Conserved strings in an Ising–XXZ model on a star with four arms

Each site has a spin ½ with Pauli matrices X, Y, Z, and a string is a product of these. Find the lowest eigenvalue E₀, and the next, of
  (a) H = Z₁Z₂ + 2Z₁Z₃ + 2Z₁Z₄ + 2Z₁Z₅ + 3X₁X₄ + 3Y₁Y₄
  (b) H = −Z₁Z₂ − Z₁Z₃ − 3Z₁Z₄ − Z₁Z₅ + X₁X₂ + Y₁Y₂

Lower bounds are rounded down. Percentages come from the rounded numbers as printed.

(a) A sum Σ aP of mutually anticommuting strings squares to Σ a², so it is at least −√(Σ a²). Splitting the terms into such groups,
  2Z₁Z₃ + 3X₁X₄ ≥ −√(4 + 9) = −√13
  3Y₁Y₄ + 2Z₁Z₅ ≥ −√(9 + 4) = −√13
  Z₁Z₂ + 2Z₁Z₄ ≥ −3 (term by term)
and E₀ ≥ −3 − 2√13 ≥ −10.2112.

The independent strings q₁ = Z₂Z₃, q₂ = Z₁Z₄ and q₃ = Z₂Z₅ commute with each other and with every term, so each can be set to ±1. Since Z₁Z₃ = q₁·Z₁Z₂, Z₁Z₅ = q₃·Z₁Z₂, Y₁Y₄ = −q₂·X₁X₄, Z₁Z₄ = q₂,
  H = 2q₂ + (1 + 2q₁ + 2q₃)Z₁Z₂ + (3 − 3q₂)X₁X₄.
Here Z₁Z₂ and X₁X₄ anticommute. In a sector their sum is traceless, and gives a square root with either sign.

Each row is a sector. Its lowest level is the constant, if any, minus the length of each vector of coefficients.
q₁ q₂ q₃ | constant | coefficients of Z₁Z₂, X₁X₄ | lowest level
+ + + | 2 | (5, 0) | −3
+ + − | 2 | (1, 0) | 1
+ − + | −2 | (5, 6) | −2 − √61 ≈ −9.810
+ − − | −2 | (1, 6) | −2 − √37 ≈ −8.083
− + + | 2 | (1, 0) | 1
− + − | 2 | (−3, 0) | −1
− − + | −2 | (1, 6) | −2 − √37 ≈ −8.083
− − − | −2 | (−3, 6) | −2 − 3√5 ≈ −8.708

Each choice of the q's and of the roots' signs holds two states. So E₀ = −2 − √61 ≈ −9.8102, with two states. The next level is −2 − 3√5, and the gap is −3√5 + √61 ≈ 1.1020. The first bound was 4.1% too low.

(b) Grouping the terms,
  X₁X₂ − Z₁Z₃ ≥ −√(1 + 1) = −√2
  Y₁Y₂ − 3Z₁Z₄ ≥ −√(1 + 9) = −√10
  −Z₁Z₂ − Z₁Z₅ ≥ −2 (term by term)
and E₀ ≥ −2 − √2 − √10 ≥ −6.5765.

The independent strings q₁ = Z₁Z₂, q₂ = Z₃Z₄ and q₃ = Z₃Z₅ commute with each other and with every term, so each can be set to ±1. Since Z₁Z₄ = q₂·Z₁Z₃, Z₁Z₅ = q₃·Z₁Z₃, Y₁Y₂ = −q₁·X₁X₂, Z₁Z₂ = q₁,
  H = −q₁ + (−1 − 3q₂ − q₃)Z₁Z₃ + (1 − q₁)X₁X₂.
Here Z₁Z₃ and X₁X₂ anticommute. In a sector their sum is traceless, and gives a square root with either sign.

q₁ q₂ q₃ | constant | coefficients of Z₁Z₃, X₁X₂ | lowest level
+ + + | −1 | (−5, 0) | −6
+ + − | −1 | (−3, 0) | −4
+ − + | −1 | (1, 0) | −2
+ − − | −1 | (3, 0) | −4
− + + | 1 | (−5, 2) | 1 − √29 ≈ −4.385
− + − | 1 | (−3, 2) | 1 − √13 ≈ −2.606
− − + | 1 | (1, 2) | 1 − √5 ≈ −1.236
− − − | 1 | (3, 2) | 1 − √13 ≈ −2.606

Each choice of the q's and of the roots' signs holds two states. So E₀ = −6, with two states. The next level is 1 − √29, and the gap is 7 − √29 ≈ 1.6148. The first bound was 9.6% too low.